How small can Cm⁴⁸⁺ be?

Cm⁴⁸⁺ (cadmium-like curium) has 48 electrons and a fixed nucleus, with H = Σᵢ(−½∇ᵢ² − 96/rᵢ) + W (continuum, nonrelativistic, atomic units), where W sums 1/rᵢⱼ over 1128 pairs. What do bounds on energies prove about ⟨Σrᵢ⟩, ⟨Σrᵢ²⟩ and ⟨Σ1/rᵢ²⟩ in an exact ground state, of energy E?

Bounds are rounded outwards (lower ones down, upper ones up), as are the two percentages that pin ⟨Σ1/rᵢ²⟩. The gap and percentages come from the printed numbers.

The Hartree–Fock determinant [Kr] 4d¹⁰ 4f² ³H gives E ≤ −26884. So for an observable A and any number t, a lower bound L on H + tA gives, in the ground state, t⟨A⟩ ≥ L − E ≥ L + 26884. Smearing the 48 electrons to Gaussians of width s lowers their repulsion, and their difference from a screening charge (charges q shaped like exp(−r²/a²)) has a positive Coulomb energy. Dropping that square gives Onsager's inequality W ≥ Σᵢu(rᵢ) − D, with u(r) = maxₛ[Σq erf(r/√(a² + s²))/r − 1/(√(2π)s)] and D = ΣΣqq′/√(π(a² + a′²)). That leaves independent electrons, whose lowest levels we add up. At t = 0, (q, a) = (1.6, 0.015), (5.3, 0.041), (15.5, 0.1), (25.5, 0.26) gives D ≤ 6008.38 (the unrounded sum of self-energies near 68.1, 273, 958, 998 and cross terms near 219, 277, 177, 858, 579, 1601). At a few radii, with one term for each Gaussian and the smeared electron's self-energy last, adding the terms as rounded:

r | best s | u(r) | screened charge 96 − ru
0.01 | 0.011 | 88 + 138 + 173 + 111 − 36 = 474 | 91.3
0.02 | 0.014 | 67 + 129 + 171 + 110 − 28 = 449 | 87.0
0.05 | 0.022 | 31.7 + 92.4 + 158.2 + 108.9 − 18.1 = 373.1 | 77.3
0.1 | 0.036 | 16.0 + 52.5 + 126.6 + 104.5 − 11.1 = 288.5 | 67.2
0.2 | 0.064 | 8.0 + 26.5 + 76.2 + 90.4 − 6.2 = 194.9 | 57.0
0.5 | 0.17 | 3.20 + 10.60 + 30.99 + 49.84 − 2.35 = 92.28 | 49.9

Lower bounds on the filled levels of −½∇² − 96/r + u are 1s² −4149.26, 2s² −800.90, 2p⁶ −780.65, 3s² −266.79, 3p⁶ −256.70, 3d¹⁰ −237.49, 4s² −120.55, 4p⁶ −115.76, 4d¹⁰ −106.91, 4f² −95.46, so E ≥ −21228.58 − 6008.38 ≥ −27237. That gap, 353 or 1.3% of the upper bound's size, gets divided by t, so t can't be small, while a large t distorts the atom.

The virial theorem puts the kinetic energy at T ≤ 27237. Hardy's inequality gives ⟨Σ1/rᵢ²⟩ ≤ 8T ≤ 217896. Filling oscillator shells, 2 × 1.5 + 6 × 2.5 + 12 × 3.5 + 20 × 4.5 + 8 × 5.5 = 194, gives ⟨Σrᵢ²⟩ ≥ 194²/2T ≥ 0.69. Filling hydrogenic ones gives ⟨Σ1/rᵢ⟩ ≤ 2√((2/2 + 8/8 + 18/18 + 20/32)T) ≤ 629, so ⟨Σrᵢ⟩ ≥ 48²/629 ≥ 3.66. Adding tA to the one-electron potential, and refitting the screening, gives, around the best t:

A | t | L | ⟨A⟩
Σ1/rᵢ² | −0.015 | −28024 | ≤ 76000
Σ1/rᵢ² | −0.03 | −28932 | ≤ 68267
Σ1/rᵢ² | −0.07 | −32357 | ≤ 78186
Σ1/rᵢ² | 0.02 | −26331 | ≥ 27650
Σ1/rᵢ² | 0.05 | −25193 | ≥ 33820
Σ1/rᵢ² | 0.1 | −23691 | ≥ 31930
Σrᵢ | 200 | −25514 | ≥ 6.85
Σrᵢ | 500 | −23165 | ≥ 7.43
Σrᵢ | 1000 | −19764 | ≥ 7.12
Σrᵢ² | 500 | −26168 | ≥ 1.43
Σrᵢ² | 1000 | −25318 | ≥ 1.56
Σrᵢ² | 2000 | −23995 | ≥ 1.44

With the term 1000r², (q, a) = (1.5, 0.014), (4.8, 0.038), (14.5, 0.1), (27.3, 0.19) gives D ≤ 6973.46 and, per electron, the lower bounds 1s² −4116.49, 2s² −766.70, 2p⁶ −747.40, 3s² −217.55, 3p⁶ −209.25, 3d¹⁰ −194.27, 4s² −24.45, 4f¹⁴ −22.88, 4p⁴ −22.60, so H + tA ≥ −18343.70 − 6973.46 ≥ −25318. Hence ⟨Σrᵢ²⟩ ≥ (−25318 + 26884)/1000 ≥ 1.56. Compared with t = 0, this filling has 12 more in 4f, with 2 fewer in 4p and 10 fewer in 4d.

With the term 500r, (q, a) = (1.4, 0.014), (5, 0.037), (15.2, 0.1), (26.2, 0.19) gives D ≤ 7003.98 and, per electron, the lower bounds 1s² −4104.48, 2s² −736.78, 2p⁶ −720.74, 3s² −167.60, 3p⁶ −160.95, 3d¹⁰ −149.57, 4s² 29.44, 4p⁶ 31.26, 4f¹² 33.03, so H + tA ≥ −16160.76 − 7003.98 ≥ −23165. Hence ⟨Σrᵢ⟩ ≥ (−23165 + 26884)/500 ≥ 7.43.

The term −0.03/r² lowers the effective l of s states to √(¼ − 0.06) − ½ = −0.064. Then (q, a) = (1.6, 0.013), (5.6, 0.04), (15.6, 0.1), (25.2, 0.26) gives D ≤ 6144.01 and, per electron, the lower bounds 1s² −4782.36, 2s² −865.99, 2p⁶ −795.91, 3s² −281.65, 3p⁶ −259.74, 3d¹⁰ −238.23, 4s² −125.22, 4p⁶ −116.64, 4d¹⁰ −107.05, 4f² −95.35, so H + tA ≥ −22787.68 − 6144.01 ≥ −28932. Hence ⟨Σ1/rᵢ²⟩ ≤ (−28932 + 26884)/(−0.03) ≤ 68267.

For comparison, per electron in the determinant's (not canonical) orbitals:

subshell | ⟨1/r²⟩ | ⟨r⟩ | ⟨r²⟩
1s | 18254 | 0.0157 | 0.000331
2s | 2078 | 0.0657 | 0.00506
2p | 695 | 0.0554 | 0.00371
3s | 501 | 0.162 | 0.0297
3p | 168 | 0.153 | 0.0270
3d | 98.0 | 0.132 | 0.0203
4s | 160 | 0.322 | 0.117
4p | 53.6 | 0.319 | 0.115
4d | 30.8 | 0.307 | 0.108
4f | 19.9 | 0.279 | 0.0879
sum over all 48 | 48813 | 9.24 | 2.64

So ⟨Σ1/rᵢ²⟩, of which 1s supplies 75%, is pinned between 69% and 140% of the determinant's value. The bound on ⟨Σrᵢ⟩ reaches 80% (from T alone, 40%), and that on ⟨Σrᵢ²⟩, of which 4d supplies 41%, reaches 59% (from T alone, 26%). Neither gets an upper bound, since for t < 0 the energy is unbounded below.